Lower bounds from smaller clusters, for d p p K⁻ π⁻

Five point charges move in continuous three-dimensional space, with H = Σ pᵢ²/2mᵢ + Σᵢ<ⱼ qᵢqⱼ/rᵢⱼ and ħ = 1. Particles 1 to 5 are d, p, p, K⁻, π⁻, with charges +1, +1, +1, −1, −1 and masses 17.75, 8.88, 8.88, 4.672, 1.321 in muon masses, so that energies are in muonic hartree. Only Coulomb forces act, and nothing decays. E is the bottom of the spectrum, at zero total momentum, with identical particles symmetric in space. Labels such as 14 name groups of particles. Bound E by splitting H.

Bounds are rounded outwards (lower ones down, upper ones up), with each ν in the sums over pairs rounded down. Gaps, and percentages of them, come from the printed numbers.

If H is split into pieces, E is at least the sum of their ground energies. An attraction −g/r with kinetic energy νk²/2, where the momentum k is conjugate to the separation, has the ground energy −g²/(2ν). An isolated pair has ν = 1/mᵢ + 1/mⱼ:
attracting pairs | g | ν | energy alone
14 | 1 | 1/17.75 + 1/4.672 | −1.849
15 | 1 | 1/17.75 + 1/1.321 | −0.6147
24, 34 | 1 | 1/8.88 + 1/4.672 | −1.531
25, 35 | 1 | 1/8.88 + 1/1.321 | −0.5750

Drop the repulsions (12, 13, 23, 45) and divide each particle's kinetic energy equally among its attractions. Rounded down, the pairs get ν₁₄ = 0.09951; ν₁₅ = 0.2805; ν₂₄ = ν₃₄ = 0.1276; ν₂₅ = ν₃₅ = 0.3086, so E ≥ −½[1/0.09951 + 1/0.2805 + 2 × 1/0.1276 + 2 × 1/0.3086] ≥ −17.8846. Better, particle 1 gives all to 14; 2 gives all to 24; 3 gives all to 34; 4 gives 0.51 to 14, 0.25 to 24 and 0.24 to 34; 5 gives 1/3 to 15, 1/3 to 25 and 1/3 to 35. Then ν₁₄ = 0.1654; ν₁₅ = ν₂₅ = ν₃₅ = 0.2523; ν₂₄ = 0.1661; ν₃₄ = 0.1639, and E ≥ −½[1/0.1654 + 3 × 1/0.2523 + 1/0.1661 + 1/0.1639] ≥ −15.0292.

At zero total momentum p₁ can be eliminated, and any combination Σcₙpₙ with cⱼ − cᵢ = 1 (and c₁ = 0) is conjugate to the separation of i and j. A semidefinite program picks
k₁₄ = 0.499p₂ + 0.499p₃ + p₄ + 0.346p₅, ν₁₄ = 0.1989
k₁₅ = 0.175p₂ + 0.175p₃ + 0.111p₄ + p₅, ν₁₅ = 0.35
k₂₄ = −0.622p₂ + 0.005p₃ + 0.378p₄ − 0.15p₅, ν₂₄ = 0.229
k₂₅ = −0.233p₂ + 0.016p₃ − 0.046p₄ + 0.767p₅, ν₂₅ = 0.363
k₃₄ = 0.005p₂ − 0.622p₃ + 0.378p₄ − 0.15p₅, ν₃₄ = 0.229
k₃₅ = 0.016p₂ − 0.233p₃ − 0.046p₄ + 0.767p₅, ν₃₅ = 0.363
To three decimals, Σνk² is 0.169p₂² + 0.169p₃² + 0.27p₄² + 0.811p₅² + 0.112p₂·p₃ + 0.113p₂·p₄ + 0.113p₂·p₅ + 0.113p₃·p₄ + 0.113p₃·p₅ + 0.112p₄·p₅, and twice the kinetic energy is 0.169p₂² + 0.169p₃² + 0.27p₄² + 0.813p₅² + 0.113p₂·p₃ + 0.113p₂·p₄ + 0.113p₂·p₅ + 0.113p₃·p₄ + 0.113p₃·p₅ + 0.113p₄·p₅. Unrounded, the latter minus the former is positive semidefinite. So E ≥ −½[1/0.1989 + 1/0.35 + 2 × 1/0.229 + 2 × 1/0.363] ≥ −11.0641.

A triple can also keep part of a repulsion. Each takes a positive part of the kinetic form, which fixes its three ν (rounded here, with their shares of the isolated values; the rest of each is spent in triples that lack that pair). Its energy is at least inf (hφ)/φ for its Hamiltonian h and any φ > 0 (Barta). Here log φ is a polynomial of 255 terms in compactified distances, and Bernstein expansions verify the infimum. With optimized shares:
145: potential −0.16/r₁₄ − 0.31/r₁₅ + 0.42/r₄₅, with ν₁₄ = 0.03972 (15%), ν₁₅ = 0.14910 (18%), ν₄₅ = 0.03491 (3.6%). Its pair 14 alone would have −0.3223, and the triple is above −0.32413.
245 (and likewise 345): potential −0.13/r₂₄ − 0.2/r₂₅ + 0.29/r₄₅, with ν₂₄ = 0.04339 (13%), ν₂₅ = 0.10269 (12%), ν₄₅ = 0.01258 (1.3%). Its pair 24 alone would have −0.1947, and the triple is above −0.19577.
124 (and likewise 134): potential −0.42/r₁₄ − 0.5/r₂₄ + 0.57/r₁₂, with ν₁₄ = 0.1073 (40%), ν₂₄ = 0.1521 (47%), ν₁₂ = 0.0039 (2.3%). Its pair 14 alone would have −0.8220, and the triple is above −0.82965.
234: potential −0.37/r₂₄ − 0.37/r₃₄ + 0.46/r₂₃, with ν₂₄ = 0.1100 (34%), ν₃₄ = 0.1100 (34%), ν₂₃ < 0.0001. Its pair 24 alone would have −0.6223, and the triple is above −0.62415.
125 (and likewise 135): potential −0.345/r₁₅ − 0.36/r₂₅ + 0.43/r₁₂, with ν₁₅ = 0.2082 (26%), ν₂₅ = 0.2256 (26%), ν₁₂ = 0.0004 (0.24%). Its pair 25 alone would have −0.2872, and the triple is above −0.29080.
235: potential −0.44/r₂₅ − 0.44/r₃₅ + 0.54/r₂₃, with ν₂₅ = 0.2742 (32%), ν₃₅ = 0.2742 (32%), ν₂₃ < 0.0001. Its pair 25 alone would have −0.3530, and the triple is above −0.35980.
So E ≥ −0.32413 − 2 × 0.19577 − 2 × 0.82965 − 0.62415 − 2 × 0.29080 − 0.35980 ≥ −3.9406.

From above, 300 correlated Gaussians give E ≤ −2.5332, in ball arithmetic. Relative to that energy:
pieces | E ≥ | gap | seconds
pairs, equal shares | −17.8846 | 606% | –
pairs, tuned shares | −15.0292 | 493% | –
pairs, mixed momenta | −11.0641 | 337% | 0.05
triples | −3.9406 | 56% | 200
Thus −3.9406 ≤ E ≤ −2.5332, from the row for triples. Triples close 84% of the gap that pairs leave.

The rest is uncertified. The triples' own trial energies add up to −3.9055, so up to about 2.5% of their gap comes from bounding them, and the rest from the splitting. With the repulsions dropped, the best triples would give about −10.7. In the Gaussian state the repulsion is 1.65 (12, 13), 0.547 (23) and 0.771 (45), or 35% of the pairs' gap of 8.5309. Each triple's mean in that state exceeds its bound. The last column is the loss, relative to |E|, of the best splitting without that triple and its copies.
triple | mean | excess, over all copies | loss without it
145 | −0.17569 | 0.14844 | 7.5%
245 (×2) | −0.02559 | 0.34036 | 9.7%
124 (×2) | −0.73733 | 0.18464 | 57%
234 | −0.33462 | 0.28953 | 19%
125 (×2) | −0.10479 | 0.37202 | 25%
235 | −0.28755 | 0.07225 | 11%

The relaxations' optimal ⟨1/r⟩, beside the Gaussian state's:
pairs | coupling | pairs' optimum | triples' optimum | Gaussians
12, 13 | +1 | dropped | 0.16 | 0.826
14 | −1 | 5.03 | 2.1 | 3.19
15 | −1 | 2.86 | 1.0 | 0.843
23 | +1 | dropped | 0.044 | 0.547
24, 34 | −1 | 4.37 | 1.7 | 1.09
25, 35 | −1 | 2.75 | 0.83 | 0.916
45 | +1 | dropped | under 0.02 | 0.771